Periodic minorants for the fluxonium potential 0.125φ² + 10 cos φ + 5 cos 2φ

A Josephson junction shunted by an inductor, at half a flux quantum, has H = 4n² + V in units of its charging energy, with V = 0.125φ² + 10 cos φ + 5 cos 2φ. Here n = −i d/dφ, and φ runs over the whole line. Bound the two lowest levels, E₀ and E₁.

Bounds, including those on π² and E₁ − E₀, are rounded outwards (lower ones down, upper ones up). Gaps come from the printed numbers.

Replacing the cosines by −15 leaves an oscillator of frequency √2, so E₀ ≥ −14.30 and E₁ ≥ −12.88. To do better, take a whole number M, put z = cos(φ/M), and keep the first J of the positive terms in φ² = M²[2(1 − z) + (1/3)(1 − z)² + (4/45)(1 − z)³ + …], for |φ| ≤ πM. Neumann cuts at ±πM only lower the levels, so in each parity the lesser of the inner level and the least V outside is a lower bound. With M = 4, V > 4.6 outside, as π² > 9.8, and J = 1 gives V ≥ 640z⁸ − 1280z⁶ + 880z⁴ − 240z² − 4z + 19 inside. The inner problem's lowest even and odd states ψ have the sign of a factor G, so μₜ = ∫zᵗGψ dφ are moments of a positive measure (Handy and Bessis). Write (H − E)Gh(z) = GR, with primes for d/dz. Then ∫GRψ dφ = 0 is their recursion.
For E₀, with G = 1 and μ₀ = 1:
  R = (0.25z² − 0.25)h″ + 0.25zh′ + (640z⁸ − 1280z⁶ + 880z⁴ − 240z² − 4z + 19 − E)h
  640μₜ₊₈ − 1280μₜ₊₆ + 880μₜ₊₄ − 240μₜ₊₂ − 4μₜ₊₁ + [0.25(t² + 76) − E]μₜ − 0.25t(t − 1)μₜ₋₂ = 0
  μ₈ = (−19 + E + 4μ₁ + 240μ₂ − 880μ₄ + 1280μ₆)/640
  μ₉ = (−77μ₁ + 4Eμ₁ + 16μ₂ + 960μ₃ − 3520μ₅ + 5120μ₇)/2560
  μ₁₀ = (−75 + 4E + 16μ₁ + 920μ₂ + 2Eμ₂ + 8μ₃ − 3040μ₄ + 3360μ₆)/1280
At E = −5.7,
  h = −z⁴ − 2z³ + 4.4z² − 1.64z + 0.278
  h′ = −4z³ − 6z² + 8.8z − 1.64
  h″ = −12z² − 12z + 8.8
  R = −640z¹² − 1280z¹¹ + 4096z¹⁰ + 1510.4z⁹ − 6334.08z⁸ + 339.2z⁷ + 3756.16z⁶ − 959.2z⁵ − 832.06z⁴ + 322.1z³ + 55.92z² − 39.03z + 4.6666
R is positive for −1 < z < 1, with minimum 0.0034 at z ≈ 0.883. As h > 0 too, the local energy E + R/h exceeds E, and E₀ > −5.7 (Barta).
For E₁, with G = sin(φ/8) and μ₀ = 1:
  R = (0.25z² − 0.25)h″ + (0.5z + 0.25)h′ + (640z⁸ − 1280z⁶ + 880z⁴ − 240z² − 4z + 19.0625 − E)h
  640μₜ₊₈ − 1280μₜ₊₆ + 880μₜ₊₄ − 240μₜ₊₂ − 4μₜ₊₁ + [0.0625(4t² + 4t + 305) − E]μₜ + 0.25tμₜ₋₁ − 0.25t(t − 1)μₜ₋₂ = 0
  μ₈ = (−305 + 16E + 64μ₁ + 3840μ₂ − 14080μ₄ + 20480μ₆)/10240
  μ₉ = (−4 − 313μ₁ + 16Eμ₁ + 64μ₂ + 3840μ₃ − 14080μ₅ + 20480μ₇)/10240
  μ₁₀ = (−602 + 32E + 120μ₁ + 7351μ₂ + 16Eμ₂ + 64μ₃ − 24320μ₄ + 26880μ₆)/10240
At E = −5.6,
  h = z² + 0.04
  h′ = 2z
  h″ = 2
  R = 640z¹⁰ − 1254.4z⁸ + 828.8z⁶ − 204.8z⁴ − 4z³ + 16.5625z² + 0.34z + 0.4865
R is positive for −1 < z < 1, with minimum 0.026 at z ≈ 0.869. Also h > 0, so E₁ > −5.6.

The table has the best bounds found for other M and J too, each with an exactly checked h. Diagonalization guides the choice of M, E and the highest moment, and the times leave out the lower orders run first. The gap is from E₀'s lower bound to its best upper bound, which is given below, relative to E₁ − E₀ ≈ 0.0259.

M | J | highest moment in either parity | E₀ ≥ | E₁ ≥ | gap | seconds
4 | 1 | 40 | −3.429 | −3.406 | 2.7 | 2
4 | 2 | 40 | −3.3671 | −3.3414 | 0.32 | 2
5 | 1 | 48 | −3.404 | −3.380 | 1.7 | 3
5 | 3 | 56 | −3.35926 | −3.33341 | 0.014 | 8
6 | 4 | 64 | −3.358903 | −3.333046 | 5.3×10⁻⁴ | 14
7 | 8 | 80 | −3.35888950 | −3.333033006 | 4.2×10⁻⁶ | 34

For M = 5 and J = 3 the potential is (184320z¹⁰ − 460800z⁸ + 403200z⁶ + 11520z⁵ − 144000z⁴ − 14420z³ + 18135z² + 2940z + 185)/72. Moments up to z¹², z¹⁶, z²⁰, z²⁴, z³², z⁴⁰, z⁴⁸ and z⁵⁶ give E₀ ≥ −6.7, −5.0, −4.5, −3.46, −3.374, −3.3605, −3.35929 and −3.35926.

From above, a Gaussian of variance v, and φ times it, have the energies
  1/v + 0.125v + 10 exp(−0.5v) + 5 exp(−2v)
  3/v + 0.375v + 10(1 − v) exp(−0.5v) + 5(1 − 4v) exp(−2v)

oscillator states of each parity | v | E₀ ≤ | E₁ ≤
1 | 6 | 1.42 | 0.26
4 | 3 | −3.296 | −3.18
12 | 0.8 | −3.3588842 | −3.3330256
45 | 1 | −3.35888939 | −3.333032949

So the best bounds put the transition energy E₁ − E₀ in [0.025856384, 0.025856551].